Weighted Anderson clusters for the spin-(½, ½, 3/2, ½) Heisenberg chain of corner-sharing pentagons

Each cell n ∈ ℤ has spins aₙ, bₙ, cₙ and dₙ of lengths ½, ½, 3/2 and ½ (ħ = 1), and

H = Σₙ [aₙ·bₙ + bₙ·dₙ + dₙ·aₙ₊₁ + aₙ·cₙ + cₙ·aₙ₊₁].

Bound the ground-state energy per cell, e, by sharing each coupling among its copies in a finite cluster, equally and then optimally.

Gaps come from the printed, rounded bounds.

If the translates of K add up to H, then e is at least K's lowest level. All bounds are verified and rounded outwards. On the consecutive sites a₁, b₁, c₁, d₁, a₂ (written a₁…a₂), equal shares give

K = a₁·b₁ + b₁·d₁ + d₁·a₂ + a₁·c₁ + c₁·a₂.

For total spin ½, with a₁ + b₁, a₁ + b₁ + c₁ and a₁ + b₁ + c₁ + d₁ of lengths (1, ½, 0), (1, ½, 1), (0, 3/2, 1) or (1, 3/2, 1), the matrix is [[−3/4, −√3/6, 0, √15/6], [−√3/6, −29/12, −√3/6, −√5/3], [0, −√3/6, −7/4, −√15/3], [√15/6, −√5/3, −√15/3, −13/12]]. The sectors of K begin at −(6 + √53)/4 ≈ −3.32003 for total spin ½ (4 multiplets), −2.766 for 3/2 (6), −0.646 for 5/2 (4) and 2.25 for 7/2 (1). So e ≥ −3.321.

On a₁…c₂, equal shares give

K = (1/2) (a₁·b₁ + a₂·b₂ + a₁·c₁ + a₂·c₂) + b₁·d₁ + d₁·a₂ + c₁·a₂.

The lowest sectors of K begin at −2.574 for total spin ½ (20 multiplets), −2.852 for 3/2 (29), −3.0481 for 5/2 (26) and −2.465 for 7/2 (16). So e ≥ −3.049.

The lowest multiplet has ⟨a₁·b₁⟩ = 0.01 and ⟨a₂·b₂⟩ = −0.25; ⟨a₁·c₁⟩ = −1.23 and ⟨a₂·c₂⟩ = −0.76. To first order, moving part of a positive coupling to a copy with a higher mean raises the level. Optimizing and rounding gives

K = 0.8 a₁·b₁ + 0.2 a₂·b₂ + b₁·d₁ + d₁·a₂ + 0.2 a₁·c₁ + 0.8 a₂·c₂ + c₁·a₂.

The lowest sectors of K begin at −2.343 for total spin ½, −2.807 for 3/2, −2.892 for 5/2 and −2.845 for 7/2. So e ≥ −2.892. This cluster's −2.886 in the table below uses the shares before rounding.

Matrix-product states of bond dimension χ give e ≤ −2.400 (χ = 2), −2.782 (χ = 4), −2.786 (χ = 8) and −2.788 (χ = 16 to 48). For 10 of the 21 clusters tried, picked by their results, the table has the lower bound with equal shares, that level's total spin, and the bound with optimized shares. A gap is the distance to −2.788 as a fraction of |e| ≈ 2.788.

cluster | spins | states | equal shares | total spin | gap | optimized | gap | time
a₁…a₂ | 5 | 64 | −3.321 | ½ | 19% | −3.321 | 19% | 0.01 s
b₁…c₂ | 6 | 256 | −3.082 | 3 | 11% | −3.082 | 11% | 0.01 s
d₁…b₃ | 7 | 256 | −3.426 | 3/2 | 23% | −3.321 | 19% | 0.02 s
a₁…c₂ | 7 | 512 | −3.049 | 5/2 | 9.4% | −2.886 | 3.5% | 0.05 s
b₁…d₂ | 7 | 512 | −2.999 | 5/2 | 7.6% | −2.999 | 7.6% | 0.01 s
c₁…a₃ | 7 | 512 | −3.049 | 5/2 | 9.4% | −2.886 | 3.5% | 0.05 s
a₁…d₂ | 8 | 1024 | −3.001 | 2 | 7.6% | −2.869 | 2.9% | 0.07 s
a₁…a₃ | 9 | 2048 | −3.028 | 3/2 | 8.6% | −2.831 | 1.5% | 0.1 s
b₁…c₃ | 10 | 8192 | −2.939 | 4 | 5.4% | −2.849 | 2.2% | 0.3 s
a₁…c₃ | 11 | 16384 | −2.961 | 7/2 | 6.2% | −2.821 | 1.2% | 0.7 s

So −2.821 ≤ e ≤ −2.788. The lower bound comes from the row a₁…c₃, by a separate certificate that is not printed. Optimized, a₁…c₂ already beats the −2.939 of ten spins with equal shares. The cluster d₁…b₃, which cuts b₁·d₁, c₁·a₂ on the left and b₃·d₃, a₃·c₃ on the right, leaves an optimized gap of 0.533, which is 5.4 times the 0.098 of a₁…c₂, which cuts d₀·a₁, c₀·a₁ on the left and b₂·d₂, c₂·a₃ on the right.

On a₁…c₃, the rounded shares below, listed from left to right, prove e ≥ −2.822. This cluster's −2.821 in the table above uses the shares before rounding. At the optimum, some state of the lowest level gives all copies of a term one mean. The means are uncertified.

term | copies' means at equal shares | new shares | common mean at the optimum | trial state
aₙ·bₙ | −0.02, −0.03, −0.29 | 0.33, 0.67, 0 | −0.115 | −0.076
bₙ·dₙ | −0.73, −0.72 | 0.48, 0.52 | −0.702 | −0.724
dₙ·aₙ₊₁ | −0.11, −0.13 | 0.54, 0.46 | −0.075 | −0.076
aₙ·cₙ | −1.23, −0.78, −0.87 | 0.07, 0.71, 0.22 | −0.959 | −0.956
cₙ·aₙ₊₁ | −1.07, −1.03 | 0.69, 0.31 | −0.969 | −0.956

Periodic rings have the uncertified energies per cell −2.8013 for 2 cells (inside [−2.821, −2.788]) and −2.7869 for 3 (above).

With coupling J on cₙ·aₙ₊₁, the cluster a₁…c₂ has these rounded best shares. The upper bounds use χ ≤ 16.

J | equal-share bound | shares of aₙ·bₙ | aₙ·cₙ | e ≥ | e ≤
0.25 | −2.372 | 0.75, 0.25 | 0.25, 0.75 | −2.307 | −2.237
0.5 | −2.556 | 0.75, 0.25 | 0.25, 0.75 | −2.456 | −2.372
1.5 | −3.610 | 0.8, 0.2 | 0.2, 0.8 | −3.431 | −3.301
2 | −4.199 | 0.7, 0.3 | 0.15, 0.85 | −3.996 | −3.857